Two-dimensional BHe⁶⁺ at a bond length of 1.5, odd in x: a moment bootstrap for the energy, and which identities to add

An electron moves in the xz plane around two fixed nuclei on the z axis: A, of charge 5, at z = −0.75, and B, of charge 2, at z = 0.75. The boron nucleus is A, not B. The electron's distances are a from A and b from B. E is the lowest level that is odd in x. In atomic units, without the constant Coulomb energy between A and B,
  H = −∇²/2 + V, with V = −5/a − 2/b.
A large variational calculation gives E ≈ −6.87479 (computed), and the continuum for this symmetry starts at 0. The task is to prove a lower bound without a basis set.

The configurations are |a − b| ≤ 1.5 ≤ a + b. Let c = (a² + b² − 2.25)/(2ab), the cosine of the angle between the directions to A and B. The lowest state is unique and has no nodes beyond those that its symmetry forces, so it is χ times a function of a and b, where χ = x. As ∇²χ = 0, ∇²(χf) = χΔf, where Δf = ∇²f + 2∇χ·∇f/χ. Then
  |∇a|² = 1, |∇b|² = 1, ∇a·∇b = c, Δa = 3/a, Δb = 3/b.

Let ψ be the lowest state, ⟨X⟩ the mean of X with weight |ψ|², and g = ∇ ln(ψ/χ). For any function f, ⟨f(H − E)⟩ = 0, which after integrating by parts reads
  ⟨f|g|²/2 + f(V − E) − Δf/4⟩ = 0.
For any vector field Y, integrating by parts gives
  ⟨Y·g + div Y/2⟩ = 0,
where div includes the weight |χ|², so that div(h∇v) = ∇h·∇v + hΔv. Here Y and ∇f must stay bounded near the charges, have no jumps, and grow at most like a power, so that no boundary term is left. The bootstrap keeps a few of these identities, forgets that they come from a wave function, and allows any probability distribution of the configuration and of g that satisfies them. The bound is the lowest energy of any allowed distribution. An identity that this distribution already satisfies can't improve it alone. One that it violates may not either, if other distributions tie with it. To prove a bound, add the identities with multipliers, so that f and Y become sums. Completing the square in g gives
  ⟨f(V − E) − Δf/4 + div Y/2 − |Y|²/(2f)⟩ ≤ 0, provided that f ≥ 0.
So if the function in these brackets is nowhere negative with E₀ in place of E, then (E − E₀)⟨f⟩ ≥ 0, and E ≥ E₀. “Proved” means that this was verified rigorously for all configurations by Bernstein subdivision. Proved bounds are rounded down, and the gaps and their percentages come from the bounds and E as printed. Limits are for ε → 0⁺, and a vanishing probability can still add to a mean that is large there. The distributions are rounded, so they meet even the kept identities only to within about 3% of their terms.

Each round scans a list of 28 simple identities for single additions, taking each f with its matching Y. It also looks for groups, by adding all the identities up to some degree and, if they gain, dropping the least useful in turn. It sets aside additions that gain too little, are numerically doubtful, or would bring more than 6 new identities or 17 in all. Of the rest it keeps the one with the largest estimate of ln(old gap/new gap)/(n + 1), even if another has a better bound. Here n is the number of identities added, and the gap is to the computed E. Any other additions shown are picked afterwards, and only if their bounds are worse and don't nearly tie. The tests on the distributions also come afterwards, and play no part in the choice.

Start with (1), (2) and (3):
  (1) f = 1: ⟨|g|²⟩/2 − 5⟨1/a⟩ − 2⟨1/b⟩ − E = 0.
  (2) Y = ∇a: ⟨∇a·g⟩ + 3⟨1/a⟩/2 = 0.
  (3) Y = ∇b: ⟨∇b·g⟩ + 3⟨1/b⟩/2 = 0.
With f = 1 and Y = 3.34∇a + 1.34∇b, E ≥ −11 is proved, which leaves a gap of 4.1 to the computed E.
The allowed distribution with the lowest energy is about this one (computed), which no wave function has:
  probability 1 at a = 0.5, b = 2 (on the axis, on the side of A), with g = −3.34∇a − 1.34∇b
  probability 2.6ε at a = 1.5 + ε, b = ε (at B), with g = −3.34∇a − 1.34∇b
  probability 1.1ε at a = ε, b = 1.5 + ε (at A), with g = −3.34∇a − 1.34∇b

Round 1. Some of the candidate identities, tested on this distribution with E = −11:
  (4) f = a: ⟨a|g|²⟩/2 − 3⟨1/a⟩/4 − 5 − 2⟨a/b⟩ − E⟨a⟩ = 0.
    Here the left side is 5.48 − 2.33 − 5.00 − 8.30 + 5.50 ≈ −4.65.
  (5) Y = a∇a: ⟨a∇a·g⟩ + 2 = 0.
    Here the left side is −2.34 + 2.00 ≈ −0.34.
  (6) Y = a∇b: ⟨a∇b·g⟩ + 3⟨a/b⟩/2 + ⟨c⟩/2 = 0.
    Here the left side is −2.34 + 6.23 + 0.50 ≈ 4.39.
  (7) f = b: ⟨b|g|²⟩/2 − 3⟨1/b⟩/4 − 2 − 5⟨b/a⟩ − E⟨b⟩ = 0.
    Here the left side is 21.9 − 2.3 − 2.0 − 28.3 + 22.0 ≈ 11.3.
  (8) Y = b∇a: ⟨b∇a·g⟩ + 3⟨b/a⟩/2 + ⟨c⟩/2 = 0.
    Here the left side is −9.36 + 8.48 + 0.50 ≈ −0.38.
  (9) Y = b∇b: ⟨b∇b·g⟩ + 2 = 0.
    Here the left side is −9.36 + 2.00 ≈ −7.36.
Adding identities to those kept so far would give (computed):
  (4), (5) and (6): E ≥ −7.48
  (5), (7), (8) and (9): E ≥ −6.97
Keep (5), (7), (8) and (9). Leaving one of them out would give, for example (computed):
  (5), (7) and (8) alone: E ≥ −7.31
  (7), (8) and (9) alone: E ≥ −7.20
With f = 1 + 2.205b and Y = (0.87 − 0.26a + 9b)∇a + (2.86 − 0.6b)∇b, E ≥ −6.971 is proved, which leaves a gap of 0.096.
The allowed distribution with the lowest energy is about this one (computed), which no wave function has:
  probability 0.853 at a = 0.572, b = 1.6 (on the side of A), with g = −3.34∇a − 0.42∇b
  probability 0.061 at a = 0.095, b = 1.405 (between A and B, on the side of A), with g = −3.29∇a − 0.49∇b
  probability 0.044 at a = 2, b = 0.5 (on the axis, on the side of B), with g = −2.31∇a − 1.22∇b
  probability 0.042 at a = 1.325, b = 0.175 (between A and B, on the side of B), with g = −1.52∇a − 1.99∇b

Round 2. Some of the candidate identities, tested on this distribution with E = −6.971:
  (10) f = a²: ⟨a²|g|²⟩/2 − 2 − 2⟨a²/b⟩ − 5⟨a⟩ − E⟨a²⟩ = 0.
    Here the left side is 2.82 − 2.00 − 1.90 − 3.19 + 3.69 ≈ −0.58.
  (11) Y = a²∇a: ⟨a²∇a·g⟩ + 5⟨a⟩/2 = 0.
    Here the left side is −1.56 + 1.59 ≈ 0.03.
  (12) Y = a²∇b: ⟨a²∇b·g⟩ + 3⟨a²/b⟩/2 + ⟨ac⟩ = 0.
    Here the left side is −1.10 + 1.42 + 0.20 ≈ 0.52.
  (4) as above.
    Here the left side is 3.58 − 1.64 − 5.00 − 1.61 + 4.44 ≈ −0.23.
  (6) as above.
    Here the left side is −1.09 + 1.20 + 0.12 ≈ 0.23.
  (13) f = ab: ⟨ab|g|²⟩/2 − 3⟨a/b⟩/4 − 3⟨b/a⟩/4 − 2⟨a⟩ − 5⟨b⟩ − ⟨c⟩/2 − E⟨ab⟩ = 0.
    Here the left side is 5.11 − 0.60 − 2.48 − 1.27 − 7.40 − 0.12 + 5.87 ≈ −0.89.
  (14) Y = ab∇a: ⟨ab∇a·g⟩ + 2⟨b⟩ + ⟨ac⟩/2 = 0.
    Here the left side is −2.90 + 2.96 + 0.10 ≈ 0.16.
  (15) Y = ab∇b: ⟨ab∇b·g⟩ + 2⟨a⟩ + ⟨bc⟩/2 = 0.
    Here the left side is −1.37 + 1.27 + 0.20 ≈ 0.10.
Adding identities to those kept so far would give (computed):
  (10), (11) and (12): E ≥ −6.927
  (4) and (6): E ≥ −6.947
  (13), (14) and (15): no gain (meaning under about 1% of what is left to gain)
Keep (10), (11) and (12). Leaving one of them out would give, for example (computed):
  (10) and (11) alone: no gain
  (10) and (12) alone: E ≥ −6.935
With f = 1 + 1.101b + 0.027a² and Y = (2.84 + 0.13a + 4b − 0.4a²)∇a + (0.92 − 0.02b + 0.5a²)∇b, E ≥ −6.929 is proved, which leaves a gap of 0.054.
The allowed distribution with the lowest energy is about this one (computed), which no wave function has:
  probability 0.9008 at a = 0.575, b = 1.578 (on the side of A), with g = −3.31∇a − 0.38∇b
  probability 0.07 at a = 0.67, b = 0.83 (between A and B, on the side of A), with g = −3.15∇a − 0.59∇b
  probability 0.018 at a = 1.3, b = 0.2 (between A and B, on the side of B), with g = −2.48∇a − 1.39∇b
  probability 0.011 at a = 1.6, b = 3.1 (on the axis, on the side of A), with g = −3.22∇a − 0.48∇b
  probability 0.0002 at a = 20, b = 21 (on the side of A), with g = 2.02∇a − 5.74∇b
  probability 0.53ε at a = ε, b = 1.5 + ε (at A), with g = −3.33∇a − 0.34∇b

Round 3. Some of the candidate identities, tested on this distribution with E = −6.929:
  (16) f = a²b: ⟨a²b|g|²⟩/2 − 3⟨a²/b⟩/4 − 2⟨b⟩ − 2⟨a²⟩ − 5⟨ab⟩ − ⟨ac⟩ − E⟨a²b⟩ = 0.
    Here the left side is 15.1 − 0.3 − 3.0 − 0.9 − 5.0 − 0.1 + 15.7 ≈ 21.5.
  (17) Y = a²b∇a: ⟨a²b∇a·g⟩ + 5⟨ab⟩/2 + ⟨a²c⟩/2 = 0.
    Here the left side is −8.24 + 2.50 + 0.07 ≈ −5.67.
  (18) Y = a²b∇b: ⟨a²b∇b·g⟩ + 2⟨a²⟩ + ⟨abc⟩ = 0.
    Here the left side is −7.17 + 0.94 + 0.35 ≈ −5.88.
  (15) as above.
    Here the left side is −1.57 + 1.22 + 0.21 ≈ −0.14.
  (6) as above.
    Here the left side is −0.670 + 0.761 + 0.103 ≈ 0.194.
Adding identities to those kept so far would give (computed):
  (16), (17) and (18): E ≥ −6.893
  (15): E ≥ −6.926
  (6): E ≥ −6.919
Keep (16), (17) and (18). Leaving one of them out would give, for example (computed):
  (16) and (18) alone: E ≥ −6.918
  (16) and (17) alone: E ≥ −6.919
With f = 1 + 0.089b − 0.111a² + 0.043a²b and Y = (2.8786 − 0.11a + 0.6b − 0.66a² + 0.3a²b)∇a + (0.2872 − 0.045b + 0.41a² − 0.22a²b)∇b, E ≥ −6.8942 is proved, which leaves a gap of 0.019.
The allowed distribution with the lowest energy is about this one (computed), which no wave function has:
  probability 0.555 at a = 0.42, b = 1.57 (on the side of A), with g = −3.3∇a − 0.2∇b
  probability 0.2 at a = 0.652, b = 1.739 (on the side of A), with g = −3.33∇a − 0.19∇b
  probability 0.13 at a = 1.18, b = 1.87 (on the side of A), with g = −3.32∇a − 0.18∇b
  probability 0.1 at a = 0.65, b = 0.85 (between A and B, on the side of A), with g = −3.01∇a − 0.33∇b
  probability 0.01 at a = 1.2, b = 0.3 (between A and B, on the side of B), with g = −2.38∇a − 0.869∇b
  probability 0.005 at a = 2.8, b = 1.3 (on the axis, on the side of B), with g = −1.8∇a − 1.76∇b
  probability 0.3ε at a = ε, b = 1.5 + ε (at A), with g = −3.33∇a − 0.19∇b

Round 4. Some of the candidate identities, tested on this distribution with E = −6.8942:
  (19) Y = ab²∇b: ⟨ab²∇b·g⟩ + 5⟨ab⟩/2 + ⟨b²c⟩/2 = 0.
    Here the left side is −2.57 + 2.39 + 0.47 ≈ 0.29.
  (4) as above.
    Here the left side is 3.33 − 1.65 − 5.00 − 0.87 + 4.19 ≈ 0.00.
  (6) as above.
    Here the left side is −0.719 + 0.649 + 0.122 ≈ 0.052.
Adding identities to those kept so far would give (computed):
  (19): E ≥ −6.8844
  (4) and (6): E ≥ −6.8851
Keep (19). With f = 1 + 0.022b − 0.0658a² + 0.05a²b and Y = (3.0684 − 0.02a + 0.25b − 0.57a² + 0.35a²b)∇a + (0.2603 − 0.087b + 0.45a² − 0.27a²b + 0.047ab²)∇b, E ≥ −6.8847 is proved, which leaves a gap of 0.0099.
The allowed distribution with the lowest energy is left out, because once rounded it would make an addition that gains look useless.

Round 5. Some of the candidate identities:
  (20) Y = b²∇b: ⟨b²∇b·g⟩ + 5⟨b⟩/2 = 0.
Adding identities to those kept so far would give (computed):
  (15): E ≥ −6.8842
  (6): E ≥ −6.8799
  (20): E ≥ −6.8839
Keep (6). With f = 1 + 0.0364b − 0.1027a² + 0.054a²b and Y = (3.30575 − 0.027a + 0.14b − 0.72a² + 0.35a²b)∇a + (0.14322 + 0.21a − 0.0535b + 0.31a² − 0.18a²b + 0.03ab²)∇b, E ≥ −6.8801 is proved, which leaves a gap of 0.0053.

Round 6. Some of the candidate identities:
  (21) f = b²: ⟨b²|g|²⟩/2 − 2 − 5⟨b²/a⟩ − 2⟨b⟩ − E⟨b²⟩ = 0.
  (22) Y = b²∇a: ⟨b²∇a·g⟩ + 3⟨b²/a⟩/2 + ⟨bc⟩ = 0.
  (23) Y = b³∇a: ⟨b³∇a·g⟩ + 3⟨b³/a⟩/2 + 3⟨b²c⟩/2 = 0.
Adding identities to those kept so far would give (computed):
  (4): E ≥ −6.8799
  (15): E ≥ −6.8792
  (21) and (22): E ≥ −6.8785
  (23): no gain
Keep (21) and (22). Leaving one of them out would give, for example (computed):
  (21) alone: E ≥ −6.8796
  (22) alone: E ≥ −6.8799
With f = 1 + 0.3678b − 0.0814a² − 0.115b² + 0.0513a²b and Y = (3.17067 − 0.026a + 1.36b − 0.69a² − 0.4b² + 0.37a²b)∇a + (0.35753 + 0.24a − 0.1762b + 0.335a² − 0.2a²b + 0.02ab²)∇b, E ≥ −6.8787 is proved, which leaves a gap of 0.0039.

With 17 identities, the gap is 0.095% of the first one, and 0.057% of the binding energy.